Ground-state bootstrap of a Kerr oscillator with two- and four-photon driving

A bosonic mode a has, with no cut-off on the number of quanta,
  H = a†²a² − a†a + 0.5(a†² + a²) + 0.1(a†⁴ + a⁴) + (a†²a + a†a²).
Bound its lowest eigenvalue E₀ on both sides.

Bounds, including derived ones, are rounded outwards (lower ones down, upper ones up). Widths and growth factors come from the printed numbers, and keep two significant digits.

Means are taken in a ground state, averaged over complex conjugation, so they are real. The equation of motion is
  [a, H] = 0.4a†³ + 2a†a² + 2a†a + a² + a† − a
For y(m, n) = ⟨a†ᵐaⁿ⟩, stationarity is the recursion
  −0.4n y(m + 3, n − 1) + 2(m − n) y(m + 1, n + 1) + 0.4m y(m − 1, n + 3) + (m − 2n) y(m + 1, n) + (2m − n) y(m, n + 1) − 0.6n(n − 1) y(m + 2, n − 2) − n y(m + 1, n − 1) + (m − n)(m + n − 2) y(m, n) + m y(m − 1, n + 1) + 0.6m(m − 1) y(m − 2, n + 2) − n(n − 1) y(m, n − 1) + m(m − 1) y(m − 1, n) − 0.4n(n − 2)(n − 1) y(m + 1, n − 3) − 0.5n(n − 1) y(m, n − 2) + 0.5m(m − 1) y(m − 2, n) + 0.4m(m − 2)(m − 1) y(m − 3, n + 1) − 0.1n(n − 3)(n − 2)(n − 1) y(m, n − 4) + 0.1m(m − 3)(m − 2)(m − 1) y(m − 4, n) = 0
Some of its first cases, as ⟨[O, H]⟩ = 0, are
  O = a: 0.4⟨a³⟩ + 2⟨a†a²⟩ + ⟨a²⟩ + 2⟨a†a⟩ = 0
  O = a²: 4.8⟨a†a³⟩ + 2⟨a³⟩ + 4⟨a†a²⟩ + 1.2⟨a²⟩ + 2⟨a†a⟩ + 2⟨a⟩ + 1 = 0
  O = a†a²: −0.4⟨a⁵⟩ + 0.8⟨a†a⁴⟩ + 2⟨a†²a³⟩ + 3⟨a†²a²⟩ + 0.2⟨a³⟩ + 3⟨a†a²⟩ + 2⟨a†a⟩ + ⟨a⟩ = 0
  O = a³: 6⟨a†a⁴⟩ + 1.2⟨a†²a³⟩ + 3⟨a⁴⟩ + 6⟨a†a³⟩ + 3⟨a³⟩ + 6.6⟨a†a²⟩ + 6⟨a²⟩ + 5.4⟨a⟩ = 0
No operator lowers the ground energy, so ⟨O†[H, O]⟩ ≥ 0:
  O = a: −0.4⟨a⁴⟩ − 2⟨a†²a²⟩ − 3⟨a†a²⟩ − ⟨a²⟩ + ⟨a†a⟩ ≥ 0
  O = a†: 0.4⟨a⁴⟩ + 2⟨a†²a²⟩ + 3⟨a†a²⟩ + ⟨a²⟩ + 3⟨a†a⟩ + 4⟨a⟩ − 1 ≥ 0
  O = a†a: −1.6⟨a⁴⟩ − ⟨a†a²⟩ − 2⟨a²⟩ ≥ 0
  O = a²: −0.8⟨a†a⁵⟩ − 4⟨a†³a³⟩ − 6⟨a†²a³⟩ − 1.2⟨a⁴⟩ − 2⟨a†a³⟩ − 2⟨a†a²⟩ − ⟨a²⟩ ≥ 0
  O = a†²: 0.8⟨a†a⁵⟩ + 4⟨a†³a³⟩ + 6⟨a†²a³⟩ + 2.8⟨a⁴⟩ + 2⟨a†a³⟩ + 24⟨a†²a²⟩ + 30⟨a†a²⟩ + 5⟨a²⟩ + 24⟨a†a⟩ + 24⟨a⟩ ≥ 0

For a short certificate, H equals −4.9 + v†Gv, where the positive pivots of G's Gaussian elimination show that it is a sum of squares:
  v = (a², a†a, a†², a, a†, 1), G = [0.4107, −0.078, 0.1, 0.554, −0.14, 0.599; −0.078, 0.546, 0.078, −0.0696, 0.467, −1.45; 0.1, 0.078, 0.0433, 0.14, 0.0486, −0.097; 0.554, −0.0696, 0.14, 0.7568, −0.158, 0.735; −0.14, 0.467, 0.0486, −0.158, 0.424, −1.2992; 0.599, −1.45, −0.097, 0.735, −1.2992, 4.3894], pivots ≈ 0.41, 0.53, 0.0012, 0.0055, 0.0043, 0.095
So E₀ ≥ −4.9.

By themselves, squares O†O with O above degree 2 add nothing, since their leading terms can't cancel. They count in the rows that impose both ⟨O†O⟩ ≥ 0 and ⟨O†[H, O]⟩ ≥ 0. The table has the least and greatest ⟨H⟩ that the constraints allow, for all O up to a degree, from exactly checked semidefinite duals. The width between them is relative to 0.560, the best upper bound's gain over the best coherent state, whose energy is about −3.177.

constraints | free moments | lower | upper | width | seconds
squares only | 8 | −4.753 | none | — | 0.01
both, degree 2 | 9 | −4.753 | −0.462 | 7.7 | 0.03
both, degree 3 | 12 | −3.857 | −1.880 | 3.5 | 0.06
both, degree 4 | 15 | −3.73787 | −3.474 | 0.47 | 0.1
both, degree 5 | 18 | −3.737389968 | −3.737377 | 2.3×10⁻⁵ | 0.2
both, degree 6 | 21 | −3.737389959 | −3.737389958 | 1.8×10⁻⁹ | 0.5

A trial state with 70 oscillator states gives E₀ ≤ −3.737389958. With constraints left out at degree 5, each bound's distance from the opposite end of the best interval, [−3.737389959, −3.737389958], grows by the factor in brackets:

restriction | lower | upper
O above degree 2 only annihilates | −4.234 (×5.0×10⁷) | −1.038 (×2.1×10⁵)
O above degree 2 has at most one creation operator | −4.145 (×4.1×10⁷) | −1.038 (×2.1×10⁵)
⟨O†[H, O]⟩ ≥ 0 only to degree 4, stationarity kept | −3.737390047 (×8.9) | −3.73673 (×51)
⟨O†O⟩ only to degree 4 | −3.7373914 (×140) | −3.73700 (×30)

With ⟨H⟩ at most the trial state's energy, the constraints bound other means, beside uncertified values.

mean of | certified at degree 5 | an optimum with squares only
a†a | [3.02680, 3.02681] | 3.60
a†²a² | [7.87135, 7.87136] | 10.24
a† + a | [−2.57325, −2.57324] | −2.62
a†² + a² | [0.87198, 0.87199] | 0.89

The best coherent state, rounded to a = −1.3 + 1.2i, gives E₀ ≤ −3.155. The ratio ⟨a†²a²⟩/⟨a†a⟩² is in [0.8591, 0.8592], so the number distribution is narrower than Poisson's.